BN¹¹⁺ at a bond length of 0.3: a moment bootstrap for the energy, and which identities to add

An electron moves around two fixed nuclei on the z axis: A, of charge 7, at z = −0.15, and B, of charge 5, at z = 0.15. Its distances are a from A and b from B. E is the ground-state energy. In atomic units, without the constant Coulomb energy between A and B,
  H = −∇²/2 + V, with V = −7/a − 5/b.
A large variational calculation gives E ≈ −42.7664 (computed), and the continuum starts at 0. The task is to prove a lower bound without a basis set.

Use the prolate spheroidal coordinates λ = 10(a + b)/3 and μ = 10(a − b)/3, and let p = λ² − μ², so that λ ≥ 1, −1 ≤ μ ≤ 1 and V = 40μ/(3p) − 80λ/p. The lowest state is unique and has no nodes, so it is a function of λ and μ. With Δ = ∇²,
  |∇λ|² = 400(λ² − 1)/(9p), |∇μ|² = 400(1 − μ²)/(9p), ∇λ·∇μ = 0, Δλ = 800λ/(9p), Δμ = −800μ/(9p).

Let ψ be the lowest state, ⟨X⟩ the mean of X with weight |ψ|², and g = ∇ ln ψ. For any function f, ⟨f(H − E)⟩ = 0, which after integrating by parts reads
  ⟨f|g|²/2 + f(V − E) − Δf/4⟩ = 0.
For any vector field Y, integrating by parts gives
  ⟨Y·g + div Y/2⟩ = 0,
where div(h∇v) = ∇h·∇v + hΔv. Here Y and ∇f must stay bounded near the charges, have no jumps, and grow at most like a power, so that no boundary term is left. The bootstrap keeps a few of these identities, forgets that they come from a wave function, and allows any probability distribution of the configuration and of g that satisfies them. The bound is the lowest energy of any allowed distribution. An identity that this distribution already satisfies can't improve it alone. One that it violates may not either, if other distributions tie with it. To prove a bound, add the identities with multipliers, so that f and Y become sums. Completing the square in g gives
  ⟨f(V − E) − Δf/4 + div Y/2 − |Y|²/(2f)⟩ ≤ 0, provided that f ≥ 0.
So if the function in these brackets is nowhere negative with E₀ in place of E, then (E − E₀)⟨f⟩ ≥ 0, and E ≥ E₀. “Proved” means that this was verified rigorously for all configurations by Bernstein subdivision. Proved bounds are rounded down, and the gaps and their percentages come from the bounds and E as printed. Limits are for ε → 0⁺, and a vanishing probability can still add to a mean that is large there. The distributions are rounded, so they meet even the kept identities only to within about 3% of their terms.

Each round scans a list of 28 simple identities for single additions, taking each f with its matching Y. It also looks for groups, by adding all the identities up to some degree and, if they gain, dropping the least useful in turn. It sets aside additions that gain too little, are numerically doubtful, or would bring more than 6 new identities or 17 in all. Of the rest it keeps the one with the largest estimate of ln(old gap/new gap)/(n + 1), even if another has a better bound. Here n is the number of identities added, and the gap is to the computed E. Any other additions shown are picked afterwards, and only if their bounds are worse and don't nearly tie. The tests on the distributions also come afterwards, and play no part in the choice.

Start with (1) and (2):
  (1) f = 1: ⟨|g|²⟩/2 + 40⟨μ/p⟩/3 − 80⟨λ/p⟩ − E = 0.
  (2) Y = ∇λ: ⟨∇λ·g⟩ + 400⟨λ/p⟩/9 = 0.
With f = 1 and Y = 2.1∇λ, E ≥ −98 is proved, which leaves a gap of 55 to the computed E.
The allowed distribution with the lowest energy is about this one (computed), which no wave function has:
  probability 1 at λ = 1/ε + 1, μ = 0 (far away, in the midplane), with g = −2.1∇λ
  probability 4.2ε at λ = 1, μ = ε − 1 (at A), with g = −2.1∇λ

Round 1. Some of the candidate identities, tested on this distribution with E = −98:
  (3) Y = ∇μ: ⟨∇μ·g⟩ − 400⟨μ/p⟩/9 = 0.
    Here the left side is 0 + 93.3 ≈ 93.3.
  (4) Y = μ∇μ: ⟨μ∇μ·g⟩ + 200⟨1/p⟩/9 − 200⟨μ²/p⟩/3 = 0.
    Here the left side is 0 + 47 − 140 ≈ −93.
  (5) Y = μ∇λ: ⟨μ∇λ·g⟩ + 400⟨λμ/p⟩/9 = 0.
    Here the left side is 0 − 93.3 ≈ −93.3.
Adding identities to those kept so far would give (computed):
  (3): E ≥ −72
  (4): E ≥ −48
  (5): no gain (meaning under about 1% of what is left to gain)
Keep (4). With f = 1 and Y = 1.37∇λ − 0.9μ∇μ, E ≥ −48.5 is proved, which leaves a gap of 5.7.
The allowed distribution with the lowest energy is about this one (computed), which no wave function has:
  probability 1 at λ = 1.43, μ = −0.69 (0.11 from A), with g = −1.37∇λ − 0.621∇μ

Round 2. Some of the candidate identities, tested on this distribution with E = −48.5:
  (3) as above.
    Here the left side is −9.2 + 19.5 ≈ 10.3.
  (6) f = λ: ⟨λ|g|²⟩/2 − 200⟨λ/p⟩/9 − 80⟨λ²/p⟩ + 40⟨λμ/p⟩/3 − E⟨λ⟩ = 0.
    Here the left side is 44 − 20 − 104 − 8 + 69 ≈ −19.
  (7) Y = λ∇λ: ⟨λ∇λ·g⟩ + 200⟨λ²/p⟩/3 − 200⟨1/p⟩/9 = 0.
    Here the left side is −58.0 + 86.9 − 14.2 ≈ 14.7.
Adding identities to those kept so far would give (computed):
  (3): E ≥ −45.0
  (6) and (7): E ≥ −48.3
Keep (3). With f = 1 and Y = 1.3∇λ + (0.36 − 0.6μ)∇μ, E ≥ −45.1 is proved, which leaves a gap of 2.3.
The allowed distribution with the lowest energy is about this one (computed), which no wave function has:
  probability 0.89 at λ = 1.46, μ = −0.63 (0.12 from A), with g = −1.3∇λ − 0.738∇μ
  probability 0.11 at λ = 1.46, μ = 1 (on the axis, 0.069 from B), with g = −1.3∇λ + 0.24∇μ

Round 3. Some of the candidate identities, tested on this distribution with E = −45.1:
  (5) as above.
    Here the left side is 14.8 − 14.7 ≈ 0.1.
  (8) Y = μ²∇μ: ⟨μ²∇μ·g⟩ + 400⟨μ/p⟩/9 − 800⟨μ³/p⟩/9 = 0.
    Here the left side is −4.0 − 10.0 + 2.8 ≈ −11.2.
  (9) Y = λ∇μ: ⟨λ∇μ·g⟩ − 400⟨λμ/p⟩/9 = 0.
    Here the left side is −14.8 + 14.7 ≈ −0.1.
  (6) as above.
    Here the left side is 43 − 20 − 104 − 4 + 66 ≈ −19.
  (7) as above.
    Here the left side is −58.3 + 86.7 − 13.6 ≈ 14.8.
Adding identities to those kept so far would give (computed):
  (5): no gain
  (8): E ≥ −43.78
  (9): no gain
  (6) and (7): E ≥ −44.78
Keep (8). With f = 1 and Y = 1.27∇λ + (0.393 − 0.64μ − 0.16μ²)∇μ, E ≥ −43.79 is proved, which leaves a gap of 1.0.
The allowed distribution with the lowest energy is about this one (computed), which no wave function has:
  probability 0.57 at λ = 1.47, μ = −0.73 (0.11 from A), with g = −1.27∇λ − 0.775∇μ
  probability 0.43 at λ = 1.47, μ = 0.55 (0.14 from B), with g = −1.27∇λ + 0.0074∇μ

Round 4. Some of the candidate identities, tested on this distribution with E = −43.79:
  (7) as above.
    Here the left side is −56.0 + 83.8 − 12.9 ≈ 14.9.
  (10) Y = μ²∇λ: ⟨μ²∇λ·g⟩ + 400⟨λμ²/p⟩/9 = 0.
    Here the left side is −16.8 + 16.8 ≈ 0.0.
  (11) f = λ²: ⟨λ²|g|²⟩/2 + 200⟨1/p⟩/9 − 200⟨λ²/p⟩/3 − 80⟨λ³/p⟩ + 40⟨λ²μ/p⟩/3 − E⟨λ²⟩ = 0.
    Here the left side is 57 + 13 − 84 − 148 − 4 + 95 ≈ −71.
  (12) f = μ²: ⟨μ²|g|²⟩/2 − 200⟨1/p⟩/9 + 200⟨μ²/p⟩/3 − 80⟨λμ²/p⟩ + 40⟨μ³/p⟩/3 − E⟨μ²⟩ = 0.
    Here the left side is 11.8 − 12.9 + 17.1 − 30.2 − 1.3 + 19.0 ≈ 3.5.
  (13) f = λμ: ⟨λμ|g|²⟩/2 + 40⟨λμ²/p⟩/3 − 80⟨λ²μ/p⟩ − E⟨λμ⟩ = 0.
    Here the left side is −10.2 + 5.0 + 22.2 − 11.6 ≈ 5.4.
  (14) Y = λμ∇λ: ⟨λμ∇λ·g⟩ + 200⟨λ²μ/p⟩/3 − 200⟨μ/p⟩/9 = 0.
    Here the left side is 12.4 − 18.5 + 2.9 ≈ −3.2.
  (15) f = μ: ⟨μ|g|²⟩/2 + 200⟨μ/p⟩/9 − 80⟨λμ/p⟩ + 40⟨μ²/p⟩/3 − E⟨μ⟩ = 0.
    Here the left side is −6.9 − 2.9 + 15.1 + 3.4 − 7.9 ≈ 0.8.
  (5) as above.
    Here the left side is 8.41 − 8.38 ≈ 0.03.
Adding identities to those kept so far would give (computed):
  (7), (10), (11) and (12): E ≥ −42.94
  (10) and (12): E ≥ −43.64
  (13) and (14): no gain
  (5) and (15): E ≥ −43.72
Keep (7), (10), (11) and (12). Leaving one of them out would give, for example (computed):
  (7), (10) and (11) alone: E ≥ −43.08
  (7), (11) and (12) alone: E ≥ −43.04
With f = 1 + 0.011λ² + 0.073μ² and Y = (1.1647 + 0.103λ + 0.08μ²)∇λ + (0.4156 − 0.562μ − 0.1μ²)∇μ, E ≥ −42.949 is proved, which leaves a gap of 0.18.
The allowed distribution with the lowest energy is about this one (computed), which no wave function has:
  probability 0.408 at λ = 1.26, μ = −0.46 (0.12 from A), with g = −1.27∇λ − 0.632∇μ
  probability 0.26 at λ = 2.64, μ = −0.4 (0.34 from A), with g = −1.33∇λ − 0.574∇μ
  probability 0.16 at λ = 1.23, μ = 0.68 (0.083 from B), with g = −1.26∇λ + 0.012∇μ
  probability 0.13 at λ = 1.49, μ = −1 (on the axis, 0.074 from A), with g = −1.27∇λ − 0.8∇μ
  probability 0.042 at λ = 2.4, μ = −1 (on the axis, 0.21 from A), with g = −1.31∇λ − 0.772∇μ

Round 5. Some of the candidate identities, tested on this distribution with E = −42.949:
  (16) Y = μ³∇λ: ⟨μ³∇λ·g⟩ + 400⟨λμ³/p⟩/9 = 0.
    Here the left side is 10.2 − 7.3 ≈ 2.9.
  (5) as above.
    Here the left side is 16.7 − 11.8 ≈ 4.9.
  (17) Y = λ²∇μ: ⟨λ²∇μ·g⟩ − 400⟨λ²μ/p⟩/9 = 0.
    Here the left side is −16.1 + 20.2 ≈ 4.1.
  (18) f = μ³: ⟨μ³|g|²⟩/2 − 200⟨μ/p⟩/3 + 400⟨μ³/p⟩/3 − 80⟨λμ³/p⟩ + 40⟨μ⁴/p⟩/3 − E⟨μ³⟩ = 0.
    Here the left side is −6.8 + 10.9 − 13.2 + 13.1 + 2.2 − 7.6 ≈ −1.4.
  (15) as above.
    Here the left side is −11.9 − 3.6 + 21.2 + 3.4 − 15.2 ≈ −6.1.
Adding identities to those kept so far would give (computed):
  (5): E ≥ −42.934
  (17): E ≥ −42.932
  (16) and (18): E ≥ −42.861
  (5) and (15): E ≥ −42.934
Keep (16) and (18). Leaving one of them out would give, for example (computed):
  (16) alone: E ≥ −42.933
  (18) alone: E ≥ −42.941
With f = 1 + 0.012λ² + 0.116μ² + 0.038μ³ and Y = (1.15754 + 0.109λ + 0.137μ² + 0.052μ³)∇λ + (0.42 − 0.5228μ − 0.043μ²)∇μ, E ≥ −42.864 is proved, which leaves a gap of 0.098.
The allowed distribution with the lowest energy is about this one (computed), which no wave function has:
  probability 0.308 at λ = 2.58, μ = −0.51 (0.31 from A), with g = −1.33∇λ − 0.611∇μ
  probability 0.26 at λ = 1.21, μ = −0.4 (0.12 from A), with g = −1.27∇λ − 0.602∇μ
  probability 0.2 at λ = 1.4, μ = −0.9 (0.075 from A), with g = −1.27∇λ − 0.785∇μ
  probability 0.2 at λ = 1.23, μ = 0.5 (0.11 from B), with g = −1.27∇λ − 0.14∇μ
  probability 0.032 at λ = 1.62, μ = 1 (on the axis, 0.093 from B), with g = −1.28∇λ + 0.12∇μ

Round 6. Some of the candidate identities, tested on this distribution with E = −42.864:
  (9) as above.
    Here the left side is −10.4 + 11.1 ≈ 0.7.
  (6) as above.
    Here the left side is 48.6 − 18.6 − 99.6 − 3.3 + 72.3 ≈ −0.6.
  (19) Y = λ²∇λ: ⟨λ²∇λ·g⟩ + 800⟨λ³/p⟩/9 − 400⟨λ/p⟩/9 = 0.
    Here the left side is −145 + 181 − 37 ≈ −1.
  (20) f = λ³: ⟨λ³|g|²⟩/2 + 200⟨λ/p⟩/3 − 400⟨λ³/p⟩/3 − 80⟨λ⁴/p⟩ + 40⟨λ³μ/p⟩/3 − E⟨λ³⟩ = 0.
    Here the left side is 225 + 56 − 271 − 298 − 10 + 292 ≈ −6.
  (21) Y = λ³∇λ: ⟨λ³∇λ·g⟩ + 1000⟨λ⁴/p⟩/9 − 200⟨λ²/p⟩/3 = 0.
    Here the left side is −328 + 414 − 83 ≈ 3.
  (22) Y = μ³∇μ: ⟨μ³∇μ·g⟩ + 200⟨μ²/p⟩/3 − 1000⟨μ⁴/p⟩/9 = 0.
    Here the left side is 1.2 + 16.3 − 16.9 ≈ 0.6.
  (5) as above.
    Here the left side is 14.7 − 11.1 ≈ 3.6.
  (15) as above.
    Here the left side is −10.6 − 3.6 + 20.0 + 3.3 − 13.2 ≈ −4.1.
Adding identities to those kept so far would give (computed):
  (9): E ≥ −42.857
  (6), (19), (20), (21) and (22): E ≥ −42.827
  (5): E ≥ −42.859
  (5) and (15): E ≥ −42.857
Keep (6), (19), (20), (21) and (22). Leaving one of them out would give, for example (computed):
  (6), (19), (20) and (21) alone: E ≥ −42.836
With f = 1 + 0.21λ − 0.1183λ² + 0.0595μ² + 0.02162λ³ + 0.054μ³ and Y = (1.2299 + 0.2836λ − 0.15λ² + 0.075μ² + 0.03λ³ + 0.07μ³)∇λ + (0.4595 − 0.6364μ − 0.0563μ² + 0.04μ³)∇μ, E ≥ −42.83 is proved, which leaves a gap of 0.064.
One more round was tried, but did not end in a better proved bound.

With 16 identities, the gap is 0.12% of the first one, and 0.15% of the binding energy.